A one-dimensional cluster ABCD with contact forces

The real line holds one particle A of mass 1, one particle B of mass 1, one particle C of mass 5 and one particle D of mass 1. H = Σpᵢ²/2mᵢ + Σgᵢⱼδ(xᵢ − xⱼ) over six pairs (ħ = 1), where g(AB) = −1, g(AC) = 0, g(AD) = −2, g(BC) = −4, g(BD) = 1 and g(CD) = −1. Is ABCD stable, and where is the bottom E of its spectrum?

Decimal bounds, including those on the margin of stability, are rounded outwards (lower ones down, upper ones up). Percentages come from the printed bounds.

A pair of reduced mass μ has the cusp exp(−κ|x|), with κ = −μg: κ(AB) = 1 × 1/2 = 1/2, κ(AC) = 0 × 5/6 = 0, κ(AD) = 2 × 1/2 = 1, κ(BC) = 4 × 5/6 = 10/3, κ(BD) = −1 × 1/2 = −1/2 and κ(CD) = 1 × 5/6 = 5/6. So AB is bound at −½ × 1/2 × 1 = −1/4, AD is bound at −½ × 1 × 2 = −1, BC is bound at −½ × 10/3 × 4 = −20/3 and CD is bound at −½ × 5/6 × 1 = −5/12.

Hall–Post: the internal kinetic energy is the sum of the pairs' relative ones with weights (mᵢ + mⱼ)/8, and each weight divides that pair's energy. Dropping the BD repulsion leaves E ≥ −(1/4)/(1/4) − 1/(1/4) − (20/3)/(3/4) − (5/12)/(3/4) = −130/9 ≥ −14.4445.

Barta: E is at least the least Hψ/ψ of any positive ψ. The product ψ of the six cusps cancels every δ, and decays in each gap at the rate a = Σκ of the pairs spanning it. With vᵢ = −∂ᵢ ln ψ/mᵢ, the twelve orderings up to reflection have
ordering | a | v | Hψ/ψ = −Σ½mv² | probability, rounded to sum to 1
ABCD | 3/2, 23/6, 4/3 | −3/2, −7/3, 1/2, 4/3 | −193/36 | 0.0977
ABDC | 3/2, 23/6, 25/6 | −3/2, −7/3, −1/3, 5/6 | −203/36 | 0.0312
ACBD | 3/2, 17/3, 4/3 | −3/2, −5/6, 13/3, 4/3 | −473/36 | 0.0661
ACDB | 3/2, 17/3, 10/3 | −3/2, −5/6, 7/3, 10/3 | −401/36 | 0.0264
ADBC | 3/2, 5/6, 25/6 | −3/2, 2/3, −10/3, 5/6 | −311/36 | 0.1438
ADCB | 3/2, 5/6, 10/3 | −3/2, 2/3, −1/2, 10/3 | −271/36 | 0.1797
BACD | 10/3, 23/6, 4/3 | −10/3, −1/2, 1/2, 4/3 | −259/36 | 0.0439
BADC | 10/3, 23/6, 25/6 | −10/3, −1/2, −1/3, 5/6 | −269/36 | 0.0141
BCAD | 10/3, 5/6, 4/3 | −10/3, 1/2, −1/2, 4/3 | −259/36 | 0.2021
BDAC | 10/3, 17/3, 25/6 | −10/3, −7/3, 3/2, 5/6 | −401/36 | 0.0095
CABD | 25/6, 17/3, 4/3 | −5/6, −3/2, 13/3, 4/3 | −473/36 | 0.0238
CBAD | 25/6, 5/6, 4/3 | −5/6, 10/3, −1/2, 4/3 | −299/36 | 0.1617
The least value, in ACBD and CABD, proves E ≥ −473/36 ≥ −13.1389. The probabilities go as 1/Πa, and averaging with their unrounded values gives E ≤ −259/32 ≤ −8.0937.

The v need not be a gradient. Squaring ∂ᵢ + mᵢvᵢ proves E ≥ −max Σ½mv² whenever the separation speeds of two neighbours, before and after their exchange, add up to at least −2g: 2 for AB, 0 for AC, 4 for AD, 8 for BC, −2 for BD and 2 for CD. The optimum rounds to this, with v reversed and negated in mirror images.
ordering | v | Σ½mv²
ABCD | −1.7, −3.13, 0.74, 1.11 | 8.3285
ABDC | −2.12, −2.53, −0.59, 1.04 | 8.3257
ACBD | −1.28, −0.62, 3.51, 0.86 | 8.31005
ACDB | −1.26, −0.73, 2.14, 2.79 | 8.3079
ADBC | −1.61, 0.75, −3.19, 0.81 | 8.3056
ADCB | −1.7, 0.42, −0.45, 3.55 | 8.3407
BACD | −3.67, −0.24, 0.52, 1.33 | 8.3237
BADC | −3.38, −0.97, −0.27, 0.92 | 8.3351
BCAD | −3.61, 0.46, −0.3, 1.58 | 8.33825
BDAC | −2.87, −2.04, 1.26, 0.73 | 8.3253
CABD | −0.61, −1.27, 3.56, 0.73 | 8.33995
CBAD | −0.97, 2.96, 0.13, 1.77 | 8.30795
In BCAD, for instance, BC has 4.07 + 3.93 = 8 with CBAD, CA has −0.76 + 0.76 = 0 with BACD and AD has 1.88 + 2.12 = 4 with BCDA. Hence E ≥ −8.3407.

For an upper bound, let the rate in a gap depend freely on the two groups that it separates: a = 1.6 for A–BCD, 3.5 for B–ACD, 4.3 for C–ABD, 1.4 for D–ABC, 4.3 for AB–CD, 5.2 for AC–BD and 1.1 for AD–BC.
ordering | probability | v | Σ½mv² | contacts Σga
ABCD | 0.1042 | −1.6, −2.7, 0.58, 1.4 | 6.746 | −1.6 − 17.2 − 1.4 = −20.2
ABDC | 0.0339 | −1.6, −2.7, 0, 0.86 | 6.774 | −1.6 + 4.3 − 4.3 = −1.6
ACBD | 0.0862 | −1.6, −0.72, 3.8, 1.4 | 10.78 | −20.8 + 1.4 = −19.4
ACDB | 0.0345 | −1.6, −0.72, 1.7, 3.5 | 10.15 | −5.2 + 3.5 = −1.7
ADBC | 0.1326 | −1.6, 0.5, −3.2, 0.86 | 8.374 | −3.2 + 1.1 − 17.2 = −19.3
ADCB | 0.1629 | −1.6, 0.5, −0.48, 3.5 | 8.106 | −3.2 − 1.1 − 14 = −18.3
BACD | 0.0476 | −3.5, −0.8, 0.58, 1.4 | 8.266 | −3.5 − 1.4 = −4.9
BADC | 0.0155 | −3.5, −0.8, 0, 0.86 | 8.294 | −3.5 − 8.6 − 4.3 = −16.4
BCAD | 0.1862 | −3.5, 0.48, −0.3, 1.4 | 7.726 | −14 − 2.8 = −16.8
BDAC | 0.0128 | −3.5, −1.7, 0.9, 0.86 | 9.824 | 3.5 − 10.4 = −6.9
CABD | 0.0321 | −0.86, −0.9, 3.8, 1.4 | 10.45 | −5.2 + 1.4 = −3.8
CBAD | 0.1515 | −0.86, 3.2, −0.3, 1.4 | 7.994 | −17.2 − 1.1 − 2.8 = −21.1
The unrounded entries give E ≤ −8.1779, and sums of 3, 8 and 24 such functions give −8.1977, −8.2118 and −8.2235 (1.2 s).

Against E ≤ −8.2235, relative gaps are 76% for Hall–Post, 60% for Barta and 1.2% for the unrounded v, whose bound is −8.3237 (30 ms). Dropping the BD repulsion lowers that to −9.074. Uncertified, the optimum's multipliers (and the trial state) give probability 0.161 (0.175) to BCAD, 0.150 (0.155) to ADCB and 0.120 (0.147) to CBAD, the trial state's three likeliest orderings, while ⟨δ⟩ is 0.95 (0.83) for AB, 0.83 (0.83) for AC, 1.07 (1.06) for AD, 3.33 (3.32) for BC, 0.52 (0.60) for BD and 0.78 (0.80) for CD.

The same bound on the fragments gives thresholds of −23/3 for AD + BC, at least −7.0788 for D + ABC, at least −6.6883 for A + BCD, at least −1.5797 for B + ACD, at least −1.1183 for C + ABD, −2/3 for AB + CD and 0 for AC + BD. So ABCD is stable, by at least 0.5568 and at most 0.6571, against AD + BC.